Ground state of a quantum graph with one independent loop and two Dirichlet ends

The wires are AB, CD, EG, GH, GJ, HI, HO of length 1; AC, AE, CE, DF, DO of length 4. On each, the Hamiltonian is −d²/dx². At an end marked O, ψ = 0. At the vertices A to J, ψ is continuous and its outgoing slopes add up to zero. Bound the lowest level λ₁.

Bounds are rounded outwards (lower ones down, upper ones up), and the tabulated energies are rounded up. Gaps come from the printed bounds.

The total length is 27, and cutting AB, DF, GJ or HI would isolate a part from O, so rearrangement onto an interval with one free end gives λ₁ ≥ π²/2916 ≥ 0.00338.

The torsion function w solves −w″ = 1. Its vertex values, named after the vertices, obey Σ(own − neighbour's)/ℓ = Σℓ/2, summed over a vertex's wires, of lengths ℓ:

6A − 4B − C − E = 18
−2A + 2B = 1
−A + 6C − 4D − E = 18
−4C + 6D − F = 18
−A − C + 6E − 4G = 18
−D + F = 8
−2E + 6G − 2H − 2J = 3
−2G + 6H − 2I = 3
−2H + 2I = 1
−2G + 2J = 1

So (A, B, C, D, E, F, G, H, I, J) = (813, 821, 721, 660, 585, 788, 422, 227, 235, 430)/16.

wire | ℓ | w, with x from the first end | maximum | ∫w | ∫w²
AB | 1 | 813/16 + x − x²/2 | 821/16 at B | 2455/48 | 2616
AC | 4 | 813/16 + 9x/16 − x²/2 | 50.97 at x = 9/16 | 2365/12 | 9723
AE | 4 | 813/16 − 25x/16 − x²/2 | 813/16 at A | 2161/12 | 8177
CD | 1 | 721/16 − 53x/16 − x²/2 | 721/16 at C | 43.24 | 1871
CE | 4 | 721/16 − x/8 − x²/2 | 721/16 at C | 2023/12 | 7131
DF | 4 | 165/4 + 4x − x²/2 | 197/4 at F | 559/3 | 8703
EG | 1 | 585/16 − 155x/16 − x²/2 | 585/16 at E | 31.55 | 1004
GH | 1 | 211/8 − 187x/16 − x²/2 | 211/8 at G | 20.36 | 427
GJ | 1 | 211/8 + x − x²/2 | 215/8 at J | 641/24 | 713
HI | 1 | 227/16 + x − x²/2 | 235/16 at I | 697/48 | 211
DO | 4 | 165/4 − 133x/16 − x²/2 | 165/4 at D | 527/6 | 2497
HO | 1 | 227/16 − 219x/16 − x²/2 | 227/16 at H | 7.18 | 68

For a positive function, the least value of −w″/w is a lower bound (Barta), so λ₁ ≥ 1/max w ≥ 0.01948. As a trial state, w gives λ₁ ≤ ∫w/∫w² ≈ 1014.6/43141, at most 0.02352.

A bound on λ₂ comes from the trace of the Green function. Between vertices it is the inverse R of the conductance matrix, and 32R has the lower triangle

A: 125
B: 125 157
C: 65 65 85
D: 52 52 68 80
E: 57 57 45 36 69
F: 52 52 68 80 36 208
G: 38 38 30 24 46 24 52
H: 19 19 15 12 23 12 26 29
I: 19 19 15 12 23 12 26 29 61
J: 38 38 30 24 46 24 52 26 26 84

Setting ψ = 0 at all vertices lowers no level, and reduces Σ1/λₙ by T = Σℓ(Rᵤᵤ + Rᵤᵥ + Rᵥᵥ)/3 = (407 + 1100 + 1004 + 233 + 796 + 1472 + 167 + 107 + 188 + 119 + 320 + 29)/96 = 2971/48. It leaves the lowest levels π²/16 and π²/16. So 1/λ₁ ≤ T + 16/π², or λ₁ ≥ 0.01574, and 1/λ₂ ≤ T + 32/π² − 1/0.02352, or λ₂ ≥ 0.0442.

The energy of w is 1014.6/43141 ≈ 0.02352, and its variance is 27/43141 − 0.02352² ≈ 7.27×10⁻⁵. Temple's bound is 0.02352 − 7.27×10⁻⁵/(0.0442 − 0.02352), so λ₁ ≥ 0.02000, above Barta's 0.01948. Each further step solves −v″ = w and replaces w by v. The table gives its energy and variance, and Temple's bound both with λ₂ ≥ 0.0442 and with λ₂ ≥ 0.0912, which an exact count of levels proves.

step | upper | variance | lower, with 0.0442 | with 0.0912 | smaller gap/upper | time so far
1 | 0.02352 | 7.27×10⁻⁵ | 0.02000 | 0.02244 | 4.6% | 1 ms
2 | 0.02335812 | 2.8×10⁻⁷ | 0.0233446 | 0.0233539 | 0.018% | 3 ms
3 | 0.0233568349 | 2.912×10⁻⁹ | 0.023356695 | 0.023356791 | 0.00019% | 4 ms